Ground-state phase diagram of the lattice gas on the rock-salt lattice

The infinite rock-salt lattice consists of the integer points (x, y, z), of type A where x + y + z is even and B where it is odd, with metric R² = x² + y² + z². Each site has an occupation n = 0 or 1, and H = Σ V nᵢnⱼ + Σ W nᵢnⱼnₖ − Σ μ nᵢ, counting each pair once, with couplings labelled by symmetry class. W acts on every image of the right triangle (0,0,0), (1,0,0), (1,1,0) (6 per site).

class | R² | example | pairs per site
1 | 1 | (0,0,0) to (1,0,0), A–B | 3

Bound the ground-state energy per site, E₀, for all real V₁, W, μ_A and μ_B.

With spatial averages θ = ⟨n⟩, P = ⟨nᵢnⱼ⟩ and T = ⟨nᵢnⱼnₖ⟩, the energy per site is E = −(1/2)μ_A θ_A − (1/2)μ_B θ_B + 3V₁P₁ + 6WT. An inequality that holds in every state of a small cluster can be averaged over all the cluster's symmetry images. That makes it a linear constraint on these moments in any configuration, periodic or not. Below, a, b, c, … are the values on a cluster's sites, in order, and brackets give the classes of their pairs.

On the pair a (0,0,0), b (1,0,0) [types AB; in class 1], L₁ = ⟨a(1−b)⟩ = θ_A − P₁ ≥ 0.
On the sites of L₁, L₂ = ⟨(1−a)(1−b)⟩ = 1 − θ_A − θ_B + P₁ ≥ 0.
On the right triangle a (0,0,0), b (1,0,0), c (1,1,0) [types ABA; ab, bc in class 1; abc in T], ⟨ab(1−c) + bc(1−a)⟩ = 2P₁ − 2T, so L₃ = P₁ − T ≥ 0.
On the sites of L₃, L₄ = ⟨b(1−a)(1−c)⟩ = θ_B − 2P₁ + T ≥ 0.
On the tetrahedron a (0,0,0), b (1,0,0), c (1,1,0), d (1,0,1) [types ABAA; ab, bc, bd in class 1; abc, abd, bcd in T], L₅ = ⟨abcd + b(1−a)(1−c)(1−d)⟩ = θ_B − 3P₁ + 3T ≥ 0.
On a (0,0,0), b (1,0,0), c (0,1,0), d (1,1,0), e (0,0,1), f (1,0,1), g (0,1,1) [types ABBABAA], add these lines, whose means follow the arrows:
  −2a → −2θ_A
  −(bd + bf + cd + cg + ef + eg) → −6P₁
  2(bdf + cdg + efg) + abd + abf + acd + acg + aef + aeg → 12T
Over 2⁷ states the least sum is −2, so L₆ = 1 − θ_A − 3P₁ + 6T ≥ 0.
On the sites of L₆, add:
  2a → 2θ_A
  2(b + c + e) → 6θ_B
  −2(ab + ac + ae + bd + bf + cd + cg + ef + eg) → −18P₁
  2(bdf + cdg + efg) + abd + abf + acd + acg + aef + aeg → 12T
Over 2⁷ states the least sum is 0, so L₇ = θ_A + 3θ_B − 9P₁ + 6T ≥ 0.

These, with the obvious T ≥ 0, enclose a polytope with 9 vertices. As E is linear, its least value at a vertex bounds E₀ from below.

vertex | k with Lₖ = 0 | θ_A | θ_B | P₁ | T | E
I | 1, 2, 3, 4 | 1 | 1 | 1 | 1 | (6V₁ + 12W − μ_A − μ_B)/2
II | 2, 3, 4, 5, 6 | 1 | 0 | 0 | 0 | −μ_A/2
III | 1, 2, 3 | 0 | 1 | 0 | 0 | −μ_B/2
IV | 1, 3, 4, 5, 7 | 0 | 0 | 0 | 0 | 0
V | 1, 2, 5, 6, 7 | 1/2 | 1 | 1/2 | 1/6 | (6V₁ + 4W − μ_A − 2μ_B)/4
VI | 1, 2, 4, 7 | 3/4 | 1 | 3/4 | 1/2 | (18V₁ + 24W − 3μ_A − 4μ_B)/8
VII | 2, 4, 5, 7 | 3/4 | 3/4 | 1/2 | 1/4 | (12V₁ + 12W − 3μ_A − 3μ_B)/8
VIII | 1, 2, 6 | 1/4 | 1 | 1/4 | 0 | (6V₁ − μ_A − 4μ_B)/8
IX | 1, 5, 6 | 1/4 | 3/4 | 1/4 | 0 | (6V₁ − μ_A − 3μ_B)/8

Periodic structures realize these:
I: the full lattice.
II: particles on type A and vacancies on type B.
III: vacancies on type A and particles on type B.
IV: the empty lattice.
V: vacancies only at (0,0,0), with periods (1,0,1), (1,0,−1), (0,2,0) (4-site cell, space group P4/mmm).
VI: vacancies only at (0,0,0), with periods (2,0,0), (0,2,0), (0,0,2) (8-site cell, space group Pm-3m).
VII: vacancies only at (0,0,0), (1,1,1), with periods (2,0,0), (0,2,0), (0,0,2) (8-site cell, space group Pm-3m).
VIII: vacancies only at (0,0,0), (1,1,0), (1,0,1), with periods (2,0,0), (0,2,0), (0,0,2) (8-site cell, space group Pm-3m).
IX: particles only at (0,0,0), (1,0,0), (0,1,0), (0,0,1), with periods (2,0,0), (0,2,0), (0,0,2) (8-site cell, space group Pm-3m).

As all 9 are realized, the bound is always exact. A realized vertex is a ground state wherever no adjacent vertex (in brackets) is lower, for example:
VII: 3μ_B ≥ 12V₁ + 12W + μ_A (II), μ_A + μ_B ≥ 4V₁ + 4W (IV), μ_A ≥ 4W + μ_B (V), 6V₁ + 12W ≥ μ_B (VI).
VIII: 4μ_B ≥ 6V₁ + 3μ_A (II), μ_A ≥ 6V₁ (III), 6V₁ + 8W ≥ μ_A (V), μ_B ≥ 0 (IX).
IX: μ_B ≥ 2V₁ + μ_A (II), μ_A + 3μ_B ≥ 6V₁ (IV), 6V₁ + 8W ≥ μ_A + μ_B (V), μ_B ≤ 0 (VIII).

The last table starts from the box in which each moment has its own range, and admits the Lₖ by cluster size. It counts the region's vertices and those that a structure realizes. The searches whose results were kept took 0.1 s, with candidate clusters and inequalities already listed.

inequalities | vertices | realized | relative volume
none | 16 | 4 | 54.9
up to 2 sites | 10 | 4 | 18.3
up to 3 sites | 5 | 4 | 1.14
up to 4 sites | 6 | 4 | 1.02
up to 7 sites | 9 | 9 | 1.00